Two qubits with antisymmetric exchange, and one mode with transverse coupling

With Pauli matrices X, Y, Z and an untruncated oscillator a, in units of a's quantum,
H = Z₁ + Z₂ − 0.5(X₁Z₂ − Z₁X₂) + a†a + 0.6(X₁ + X₂)(a + a†).
Bound the ground energy E from below, by sums of squares and by constraints on the ground state's moments.

Bounds are rounded outwards (lower ones down, upper ones up). Gaps and percentages come from the printed numbers, unless stated otherwise.

H is real. A Ritz state with up to 12 quanta gives E ≤ −2.55788982, which is S ≈ 0.322 below the uncoupled level at −2.236. Dropping the square A†A with A = 0.6(X₁ + X₂) + a leaves −0.72 + Z₁ + Z₂ − 0.72X₁X₂ − 0.5(X₁Z₂ − Z₁X₂), so E ≥ −3.0692, a gap of 1.6 S.

Any other squares A†A may be dropped too, if what remains acts on the qubits alone. Letting A combine a, a† and qubit operators of the same symmetry gives −2.5942, closing 93% of that gap. Further terms in A, the best pair first, with the runners-up in brackets:
X₁X₂a and X₁X₂a†: −2.5602, 99.5% closed (in their place, the pair with Z₁Z₂a would reach about −2.5690 and that with Z₁a −2.5714).
Y₁Y₂a and Y₁Y₂a†: −2.55822, 99.9% closed (in their place, the pair with Z₁Z₂a would reach about −2.55822 and that with Z₁a −2.56010).

Pruned and rounded, such a certificate is H = R + Σ Qᵢⱼvᵢ†vⱼ, with Q positive semidefinite and given by its lower triangle:
v = (X₁, iY₁, X₂, iY₂, iX₁Y₂, iY₁X₂, Z₁X₂, a, a†),
Q = [0.38; −0.241, 0.201; 0.402, −0.293, 0.457; −0.235, 0.194, −0.285, 0.19; 0.116, −0.096, 0.14, −0.093, 0.047; −0.1, 0.082, −0.121, 0.08, −0.039, 0.035; 0.019, −0.042, 0.044, −0.041, 0.02, −0.017, 0.021; 0.447, −0.168, 0.381, −0.164, 0.081, −0.069, −0.054, 0.828; 0.153, −0.168, 0.219, −0.164, 0.081, −0.069, 0.054, 0, 0.172].
Expanding reproduces H's terms with oscillators, here up to adjoints:
X₁a: 0.447 + 0.153 = 0.6
X₂a: 0.381 + 0.219 = 0.6
a†a: 0.828 + 0.172 = 1
iY₁a: 0.168 − 0.168 = 0
iY₂a: 0.164 − 0.164 = 0
iX₁Y₂a: −0.081 + 0.081 = 0
iY₁X₂a: 0.069 − 0.069 = 0
Z₁X₂a: −0.054 + 0.054 = 0
What remains is R = −1.503 + 0.22X₁ + 0.43(Z₁ + Z₂) − 0.164X₂ − 0.72X₁X₂ − 0.22X₁Z₂ − 0.388Y₁Y₂ + 0.3Z₁X₂ − 0.004Z₁Z₂, whose lowest eigenvalue gives E ≥ −2.617. This short version closes 88% of the first gap.

Allowing every A that is linear in the oscillator is the same as minimizing ⟨H⟩ over moments of degree 2 with all ⟨A†A⟩ ≥ 0, and gives −2.55821. An eigenstate also has ⟨[H, O]⟩ = 0, which that optimum violates. Of the most violated cases, these four gain most, with shares from unrounded bounds:
[H, X₁a] = −0.6 − 0.6X₁X₂ − X₁a + 2iY₁a + iY₁X₂a has the mean 0.0020. Imposed alone, it closes under 1% of what is left.
[H, X₂a] = −0.6 − 0.6X₁X₂ − X₂a + 2iY₂a − iX₁Y₂a has the mean 0.0020. Imposed alone, it closes under 1% of what is left.
[H, iY₁Z₂a] = 0.6(Y₁Y₂ − Z₁Z₂) + Z₁a + 2X₁Z₂a − iY₁Z₂a + 1.2(Y₁Y₂a² + Y₁Y₂a†a − Z₁Z₂a² − Z₁Z₂a†a) has the mean 0.0020. Imposed alone, it closes under 1% of what is left.
[H, iZ₁Y₂a] = 0.6(Y₁Y₂ − Z₁Z₂) − Z₂a + 2Z₁X₂a − iZ₁Y₂a + 1.2(Y₁Y₂a² + Y₁Y₂a†a − Z₁Z₂a² − Z₁Z₂a†a) has the mean 0.0020. Imposed alone, it closes under 1% of what is left.
A ground state has ⟨O†[H, O]⟩ ≥ 0 as well, since O cannot lower its energy. One case limits the fourth moment:
O = a²: ⟨1.2(X₁a†²a + X₂a†²a) + 2a†²a²⟩ ≤ 0.

In the table O runs over the products whose commutator fits the degree, and ⟨Oᵢ†[H, Oⱼ]⟩ is a positive matrix. A row keeps the bound from a subset of its constraints if that came out higher.
constraints | moments | lower bound | gap/S | time
degree 2: squares | 51 | −2.55821 | 9.9e-4 | 10 ms
and [H, O] | 51 | −2.557990 | 3.1e-4 | 10 ms
and O†[H, O] | 51 | −2.557990 | 3.1e-4 | 40 ms
degree 4: squares alone | 125 | −2.55821 | 9.9e-4 | 40 ms
and O†[H, O] for O = a² | 125 | −2.557930 | 1.2e-4 | 30 ms
and [H, O] | 125 | −2.557901 | 3.5e-5 | 40 ms
and O†[H, O] | 125 | −2.55788995* | 4.0e-7 | 0.2 s
*Proved, but the solver was too inaccurate to tell whether these constraints give more.
Squares of degree 4 alone gain nothing, as their quartic terms cannot cancel. The solver's residuals are bounded with the ground state's ‖aᵏψ‖ ≤ 1.2ᵏ, which follows from taking those powers for O. Maximizing ⟨H⟩ under the last row's constraints gives E ≤ −2.5578896 with no trial state.

With ⟨H⟩ held below the Ritz bound, the sixth row encloses these moments of the equal mixture of ground states:
moment | first row's optimum (uncertified) | proved
⟨Z₁⟩ | −0.759 | [−0.7597, −0.7594]
⟨Z₂⟩ | −0.759 | [−0.7597, −0.7594]
⟨X₁Z₂⟩ | 0.380 | [0.3796, 0.3800]
⟨Z₁X₂⟩ | −0.380 | [−0.3800, −0.3796]
⟨X₁a⟩ | −0.403 | [−0.4026, −0.4021]
⟨X₂a⟩ | −0.403 | [−0.4026, −0.4021]
⟨a²⟩ | 0.484 | [0.4826, 0.4831]
⟨a†a⟩ | 0.308 | [0.3065, 0.3071]